Uncertainty principles compared for a three-term power-law potential in three dimensions

(a) A particle in three dimensions has H = −∇² + V with V = r²/2 + r/2 − 4/r (ħ²/2m = 1). E₀ is its lowest energy. Find which inequalities for the kinetic energy T bound E₀, and how well.
(b) E₀ is its lowest energy with angular momentum ℓ = 1. The rest is as in (a).

Bounds are rounded outwards (lower ones down, upper ones up). Gaps and percentages come from the rounded numbers as printed.

(a) The ground state has no node, so work among radial states. Here ∇²ψ = ψ″ + 2ψ′/r, with weight r².

The radial field r^q has divergence (q + 2)r^(q − 1), so Cauchy–Schwarz gives 4T⟨r^(2q)⟩ ≥ (q + 2)²⟨r^(q − 1)⟩². The power means ⟨r^k⟩^(1/k) grow with k.

Hardy, q = −1. T ≥ (1/4)⟨1/r²⟩, so H ≥ U = r²/2 + r/2 − 4/r + 1/(4r²), and
  r²(U + 16) = r⁴/2 + r³/2 + 16r² − 4r + 1/4 = 16(r − 1/8)² + r⁴/2 + r³/2 ≥ 0
gives E₀ ≥ −16.

Coulomb, q = 0. With s = 1/⟨1/r⟩, T ≥ 1/s², while ⟨r²⟩ ≥ s², ⟨r⟩ ≥ s and ⟨1/r⟩ = 1/s. So ⟨H⟩ ≥ F = s²/2 + s/2 − 4/s + 1/s², and
  s²(F + 11/3) = s⁴/2 + s³/2 + 11s²/3 − 4s + 1 = (s − 1/2)²(s²/2 + s + 5/2) + (49/24)(s − 3/7)² ≥ 0
gives E₀ ≥ −11/3 > −3.667.

Heisenberg, q = 1. With s = √⟨r²⟩, T ≥ 9/(4s²). But ⟨r⟩ ≤ s and ⟨1/r⟩ ≥ 1/s point the wrong way for r/2 and −4/r, so the minimum of s²/2 + s/2 − 4/s + 9/(4s²), about −0.8129, is not shown to be a bound. Numerically it lies above E₀.

Sharing T. A share α holds off the attraction, as αT − 4⟨1/r⟩ ≥ −4/α by q = 0, and the rest uses q = 1/2, with s = ⟨r⟩ and T ≥ 25/(16s²). The best share is near 0.93. For α = 9/10 the rest is at least F = s²/2 + s/2 + 5/(32s²), and
  s²(F − 22/25) = s⁴/2 + s³/2 − 22s²/25 + 5/32 = (s − 3/5)²(s²/2 + 11s/10 + 29/250) + (18/125)(s − 107/120)² ≥ 0
gives E₀ ≥ −40/9 + 22/25 = −802/225 > −3.565.

Upper bound. The mean energy of any trial state is at least E₀. The state ψ = e^(−ar) has ⟨rⁿ⁺¹⟩/⟨rⁿ⟩ = (n + 3)/(2a), and kinetic energy a². So ⟨H⟩ = a² + 3/(2a²) + 3/(4a) − 4a, which has a minimum near a = 2.21, and a = 9/4 gives E₀ ≤ 81/16 + 8/27 + 1/3 − 9 = −1429/432 < −3.307.

A more flexible state does better. Take ψ = (1 + 11r/12)φ with φ = e^(−11r/4), so that ψ′/φ = −121r/48 − 11/6. Averaging over the normalized φ², ⟨rⁿ⁺¹⟩/⟨rⁿ⟩ = 2(n + 3)/11, so ⟨1/r⟩ = 11/4, ⟨r⟩ = 6/11, ⟨r²⟩ = 48/121, ⟨r³⟩ = 480/1331 and ⟨r⁴⟩ = 5760/14641. Then
  norm = ⟨121r²/144 + 11r/6 + 1⟩ = 1/3 + 1 + 1 = 7/3
  kinetic = ⟨14641r²/2304 + 1331r/144 + 121/36⟩ = 121/48 + 121/24 + 121/36 = 1573/144
  potential = ⟨121r⁴/288 + 385r³/288 + 17r²/12 − 103r/36 − 22/3 − 4/r⟩ = 20/121 + 175/363 + 68/121 − 103/66 − 22/3 − 11 = −13565/726
and E₀ ≤ (1573/144 − 13565/726)/(7/3) < −3.326.

So −3.565 ≤ E₀ ≤ −3.326, a gap of 4.9% of the kinetic energy (4.84). Numerically (uncertified) E₀ ≈ −3.3304. On the same scale the lower bounds −16.000, −3.667 and −3.565 miss it by 262%, 7.0% and 4.8%, and the upper bounds −3.307 and −3.326 by 0.48% and 0.091%.

(b) Writing ψ = rYf(r), with Y a spherical harmonic, makes f a radial function in 5 dimensions, with ∇²f = f″ + 4f′/r and weight r⁴.

The radial field r^q has divergence (q + 4)r^(q − 1), so Cauchy–Schwarz gives 4T⟨r^(2q)⟩ ≥ (q + 4)²⟨r^(q − 1)⟩².

Hardy, q = −1. T ≥ (9/4)⟨1/r²⟩, so H ≥ U = r²/2 + r/2 − 4/r + 9/(4r²), and
  r²(U + 33/40) = r⁴/2 + r³/2 + 33r²/40 − 4r + 9/4 = (r − 5/6)²(r²/2 + 4r/3 + 257/585) + (529/234)(r − 64/69)² ≥ 0
gives E₀ ≥ −33/40 = −0.825.

Coulomb, q = 0. With s = 1/⟨1/r⟩, T ≥ 4/s², while ⟨r²⟩ ≥ s², ⟨r⟩ ≥ s and ⟨1/r⟩ = 1/s. So ⟨H⟩ ≥ F = s²/2 + s/2 − 4/s + 4/s², and
  s²(F − 3/4) = s⁴/2 + s³/2 − 3s²/4 − 4s + 4 = (s − 5/4)²(s²/2 + 7s/4 + 27/32) + 2(s − 37/32)² + 1/128 ≥ 0
gives E₀ ≥ 3/4 = 0.75.

Heisenberg, q = 1. With s = √⟨r²⟩, T ≥ 25/(4s²). But ⟨r⟩ ≤ s and ⟨1/r⟩ ≥ 1/s point the wrong way for r/2 and −4/r, so the minimum of s²/2 + s/2 − 4/s + 25/(4s²), about 1.986, is not shown to be a bound. Numerically it lies above E₀.

Sharing T. A share α holds off the attraction, as αT − 4⟨1/r⟩ ≥ −1/α by q = 0, and the rest uses q = 1/2, with s = ⟨r⟩ and T ≥ 81/(16s²). The best share is near 0.59. For α = 3/5 the rest is at least F = s²/2 + s/2 + 81/(40s²), and
  s²(F − 269/100) = s⁴/2 + s³/2 − 269s²/100 + 81/40 = (s − 13/10)²(s²/2 + 9s/5 + 2592/2725) + (169/872)(s − 477/325)² ≥ 0
gives E₀ ≥ −5/3 + 269/100 = 307/300 > 1.023.

Upper bound. The state f = e^(−a²r²/2) has ⟨rⁿ⁺²⟩/⟨rⁿ⟩ = (n + 5)/(2a²) and ⟨r⟩ = 8/(3√π·a), and kinetic energy 5a²/2. So ⟨H⟩ = 5a²/2 + 5/(4a²) + 4/(3√π·a) − 16a/(3√π), which has a minimum near a = 1.10, and a = 7/6 gives E₀ ≤ 245/72 + 45/49 + 8/(7√π) − 56/(9√π) < 1.456.

A more flexible state does better. Take f = (1 + 5r)φ with φ = e^(−5r/2), so that f′/φ = 5/2 − 25r/2. Averaging over the normalized φ², ⟨rⁿ⁺¹⟩/⟨rⁿ⟩ = (n + 5)/5, so ⟨1/r⟩ = 5/4, ⟨r⟩ = 1, ⟨r²⟩ = 6/5, ⟨r³⟩ = 42/25 and ⟨r⁴⟩ = 336/125. Then
  norm = ⟨25r² + 10r + 1⟩ = 30 + 10 + 1 = 41
  kinetic = ⟨625r²/4 − 125r/2 + 25/4⟩ = 375/2 − 125/2 + 25/4 = 525/4
  potential = ⟨25r⁴/2 + 35r³/2 + 11r²/2 − 199r/2 − 40 − 4/r⟩ = 168/5 + 147/5 + 33/5 − 199/2 − 40 − 5 = −749/10
and E₀ ≤ (525/4 − 749/10)/41 = 1127/820 < 1.375.

So 1.023 ≤ E₀ ≤ 1.375, a gap of 11% of the kinetic energy (3.12). Numerically (uncertified) E₀ ≈ 1.3497. On the same scale the lower bounds −0.825, 0.750 and 1.023 miss it by 70%, 19% and 10%, and the upper bounds 1.456 and 1.375 by 3.4% and 0.81%.